Magnetization curves of an Ising model on the A15 lattice, with J₁, J₂ and J₃

The infinite A15 lattice has sites (0,0,0), (2,2,2) of type A and (0,2,−1), (2,−1,0), (2,1,0), (0,2,1), (−1,0,2), (1,0,2) of type B, repeated with periods (4,0,0), (0,4,0) and (0,0,4), with metric R² = x² + y² + z². Each site has a spin σ = ±1, and H = Σ J σᵢσⱼ, counting each pair once, with couplings labelled by symmetry class.

class | R² | example | pairs per site
1 | 4 | (2,−1,0) to (2,1,0), B–B | 3/4
2 | 5 | (0,0,0) to (2,1,0), A–B | 3
3 | 6 | (2,1,0) to (0,2,1), B–B | 3

Bound the least energy per site E₀ at each magnetization M from 0 to 1, for (J₁, J₂, J₃) = (6, 5, −3), (8, 8, 5) and (4, 2, 3).

With spatial averages M = ⟨σ⟩ and C = ⟨σᵢσⱼ⟩, the energy per site is E = (3/4)J₁C₁ + 3J₂C₂ + 3J₃C₃. An inequality that holds in every state of a small cluster can be averaged over all the cluster's symmetry images. That makes it a linear constraint on these moments in any configuration, periodic or not. Below, a, b, c, … are the values on a cluster's sites, in order, and brackets give the classes of their pairs. Coexisting domains of two structures attain the chord between their points (M, E). Kanamori's method proves a chord to be E₀ by writing E minus the chord as a sum of nonnegative terms. Overall M = (M_A + 3M_B)/4.

For (6, 5, −3), E = (9/2)C₁ + 15C₂ − 9C₃. A search of periodic cells suggests these structures, with moments (M_A, M_B, C₁, C₂, C₃):
I: σ = +1 on type A and σ = −1 on type B; (1, −1, 1, −1, 1); M = −1/2, E = −39/2
II: σ = −1 on type A and σ = +1 on type B; (−1, 1, 1, −1, 1); M = 1/2, E = −39/2
III: σ = +1 everywhere; (1, 1, 1, 1, 1); M = 1, E = 21/2

On the triangle a (2,−1,0), b (0,0,0), c (2,1,0) [types BAB; ac in class 1; ab, bc in 2], ⟨(a+b+c)²⟩ = 3 + 2C₁ + 4C₂ ≥ 1, as the sum is odd, so L₁ = 1 + C₁ + 2C₂ ≥ 0.
Chord I–II is exact, as E + 39/2 = (9/2)L₁ + 6(1 + C₂) + 9(1 − C₃) ≥ 0.
On (0,0,0), (2,1,0) [types AB; in class 2], L₂ = ⟨(1−a)(1−b)⟩ = 1 − M_A − M_B + C₂ ≥ 0.
On (2,−1,0), (2,1,0) [types BB; in class 1], L₃ = ⟨(1−a)(1−b)⟩ = 1 − 2M_B + C₁ ≥ 0.
Chord II–III is exact, as E − (60M − 99/2) = 15L₂ + (9/2)L₃ + 21(1 − M_B) + 9(1 − C₃) ≥ 0.

So in a field, with energy E − hM, M = 1/2 for 0 < h < 60 and M = 1 for h > 60. A linear program at fixed M also bounds E₀, starting from the range that the one-site moments leave each term alone (Fréchet's inequalities). At the M of II these already give E₀ ≥ −39/2, which it attains. The L add nothing there.

For (8, 8, 5), E = 6C₁ + 24C₂ + 15C₃. The candidates are:
IV: σ = +1 only at (−1,0,−2), (2,2,−2), (2,−1,0), (0,0,0), (4,0,0), (0,4,0), (0,2,1), (2,−2,2), (5,0,2), (−2,2,2), (2,2,2), (0,−2,3), (0,0,4), (2,1,4), with periods (4,4,4), (4,−4,4), (−4,4,4) (32-site cell); (1, −1/2, 0, −1/2, 0); M = −1/8, E = −12
V: σ = −1 only at (−1,0,−2), (2,2,−2), (2,−1,0), (0,0,0), (4,0,0), (0,4,0), (0,2,1), (2,−2,2), (5,0,2), (−2,2,2), (2,2,2), (0,−2,3), (0,0,4), (2,1,4), with periods (4,4,4), (4,−4,4), (−4,4,4) (32-site cell); (−1, 1/2, 0, −1/2, 0); M = 1/8, E = −12
II: M = 1/2, E = −3
III: M = 1, E = 45

On the triangle a (0,0,0), b (2,1,0), c (0,2,1) [types ABB; ab, ac in 2; bc in 3], (a+b+c)² ≥ 1 gives L₄ = 1 + 2C₂ + C₃ ≥ 0.
On a (2,−1,0), b (0,0,0), c (2,1,0), d (0,2,1), e (1,0,2), f (3,0,2), g (2,2,2) [types BABBBBA], add these lines, whose means follow the arrows:
  ac + ef → 2C₁
  ab + bc + bd + be + cg + dg + eg + fg → 8C₂
  ae + af + cd + ce + cf + de → 6C₃
Over 2⁷ states the least sum is −4, so L₅ = 2 + C₁ + 4C₂ + 3C₃ ≥ 0.
Chord IV–V is exact, as E + 12 = (3/2)L₁ + (3/2)L₄ + (9/2)L₅ ≥ 0.
On the tetrahedron a (2,−1,0), b (0,0,0), c (2,1,0), d (1,0,2) [types BABB; ac in 1; ab, bc, bd in 2; ad, cd in 3], ⟨(a+b+c+d−1)²⟩ = 5 − 2M_A − 6M_B + 2C₁ + 6C₂ + 4C₃ ≥ 1, so L₆ = 2 − M_A − 3M_B + C₁ + 3C₂ + 2C₃ ≥ 0.
Chord V–II is exact, as E − (24M − 15) = 3L₄ + 6L₆ ≥ 0.
On (2,1,0), (0,2,1) [types BB; in class 3], L₇ = ⟨(1−a)(1−b)⟩ = 1 − 2M_B + C₃ ≥ 0.
Chord II–III is exact, as E − (96M − 51) = 24L₂ + 6L₃ + 15L₇ + 6(1 − M_B) ≥ 0.
So M = 1/8 for 0 < h < 24, M = 1/2 for 24 < h < 96 and M = 1 for h > 96.

For (4, 2, 3), E = 3C₁ + 6C₂ + 9C₃. The candidates are:
VI: σ = −1 only at (1,0,−6), (0,2,−5), (1,0,−2), (2,2,−2), (2,−1,0), (0,0,0), (2,3,0), (0,2,1), (0,6,1), (2,−6,2), (1,0,2), (0,−2,3), (0,0,4), (2,1,4), (3,0,6), (2,1,8), with periods (4,0,0), (0,4,4), (0,8,−8) (32-site cell); (0, 0, −2/3, −1/6, −1/6); M = 0, E = −9/2
VII: σ = −1 only at (1,0,−2), (0,2,−1), (2,−1,0), (0,2,1), (3,0,2), (2,1,4), with periods (4,0,0), (0,4,4), (0,4,−4) (16-site cell); (1, 0, −1/3, 0, −1/3); M = 1/4, E = −4
VIII: σ = −1 only where 2x + y + z ≡ 1, 3 mod 8 (16-site cell); (1, 1/3, 1/3, 1/3, −1/3); M = 1/2, E = 0
IX: σ = −1 only at (−1,0,−2), (2,−1,0), (0,2,1), (5,0,2), (0,−2,3), (2,1,4), with periods (4,4,4), (4,−4,4), (−4,4,4) (32-site cell); (1, 1/2, 0, 1/2, 0); M = 5/8, E = 3
III: M = 1, E = 18

On a (−1,0,−2), b (1,0,−2), c (0,2,−1), d (−2,−1,0), e (2,−1,0), f (0,0,0), g (−2,1,0), k (2,1,0), l (0,2,1), m (−1,0,2), o (1,0,2) [types BBBBBABBBBB], add:
  −2f → −2M_A
  −(a + b + c + d + e + g + k + l + m + o) → −10M_B
  2(cl + dg + ek) + ab + mo → 8C₁
  af + bf + cf + df + ef + fg + fk + fl + fm + fo → 10C₂
  ac + ad + ag + bc + be + bk + cg + ck + dm + eo + gl + gm + kl + ko + lm + lo → 16C₃
Over 2¹¹ states the least sum is −10, so L₈ = 5 − M_A − 5M_B + 4C₁ + 5C₂ + 8C₃ ≥ 0.
On a (−1,0,−2), b (1,0,−2), c (0,−2,−1), d (0,2,−1), e (−2,−1,0), f (2,−1,0), g (0,0,0), k (−2,1,0), l (2,1,0), m (0,−2,1), o (0,2,1), p (−1,0,2), r (1,0,2) [types BBBBBBABBBBBB], add:
  ab + cm + do + ek + fl + pr → 6C₁
  ag + bg + cg + dg + eg + fg + gk + gl + gm + go + gp + gr → 12C₂
  ac + ad + ae + ak + bc + bd + bf + bl + ce + cf + dk + dl + em + ep + fm + fr + ko + kp + lo + lr + mp + mr + op + or → 24C₃
Over 2¹³ states the least sum is −10, so L₉ = 5 + 3C₁ + 6C₂ + 12C₃ ≥ 0.
On the sites of L₉, add:
  −4g → −4M_A
  −(a + b + c + d + e + f + k + l + m + o + p + r) → −12M_B
  ab + cm + do + ek + fl + pr → 6C₁
  2(ag + bg + cg + dg + eg + fg + gk + gl + gm + go + gp + gr) → 24C₂
  ac + ad + ae + ak + bc + bd + bf + bl + ce + cf + dk + dl + em + ep + fm + fr + ko + kp + lo + lr + mp + mr + op + or → 24C₃
Over 2¹³ states the least sum is −14, so L₁₀ = 7 − 2M_A − 6M_B + 3C₁ + 12C₂ + 12C₃ ≥ 0.
On a cluster of 13 sites, optimized weights (not listed), checked on all 2¹³ states, give L₁₁ = 13 − 4M_A − 10M_B + 9C₁ + 20C₂ + 14C₃ ≥ 0.
Chord VI–VII is not proved: E − (2M − 149/32) = (3/64)L₁ + (3/32)L₈ + (9/16)L₉ + (1/64)L₁₀ + (3/32)L₁₁ ≥ 0 falls 5/32 short, at moments (1/4, 1/48, −13/24, −11/48, −1/6) for which no structure was found.
On the tetrahedron a (2,−1,0), b (2,1,0), c (1,0,2), d (3,0,2) [types BBBB; ab, cd in 1; ac, ad, bc, bd in 3], ⟨(a+b+c+d−1)²⟩ = 5 − 8M_B + 4C₁ + 8C₃ ≥ 1, so L₁₂ = 1 − 2M_B + C₁ + 2C₃ ≥ 0.
On the tetrahedron a (0,0,0), b (2,1,0), c (0,2,1), d (1,0,2) [types ABBB; ab, ac, ad in 2; bc, bd, cd in 3], ⟨(a+b+c+d−1)²⟩ = 5 − 2M_A − 6M_B + 6C₂ + 6C₃ ≥ 1, so L₁₃ = 2 − M_A − 3M_B + 3C₂ + 3C₃ ≥ 0.
Chord VII–VIII is exact, as E − (16M − 8) = 3L₂ + 3L₁₂ + L₁₃ ≥ 0.
Chord VIII–IX is exact, as E − (24M − 12) = 6L₂ + 3L₇ + 3L₁₂ ≥ 0.
Chord IX–III is exact, as E − (40M − 22) = 6L₂ + 3L₃ + 9L₇ + 4(1 − M_A) ≥ 0.
So M = 1/2 for 16 < h < 24, M = 5/8 for 24 < h < 40 and M = 1 for h > 40. This leaves out the structures next to an unproved chord.

The searches whose results were kept took 2 s.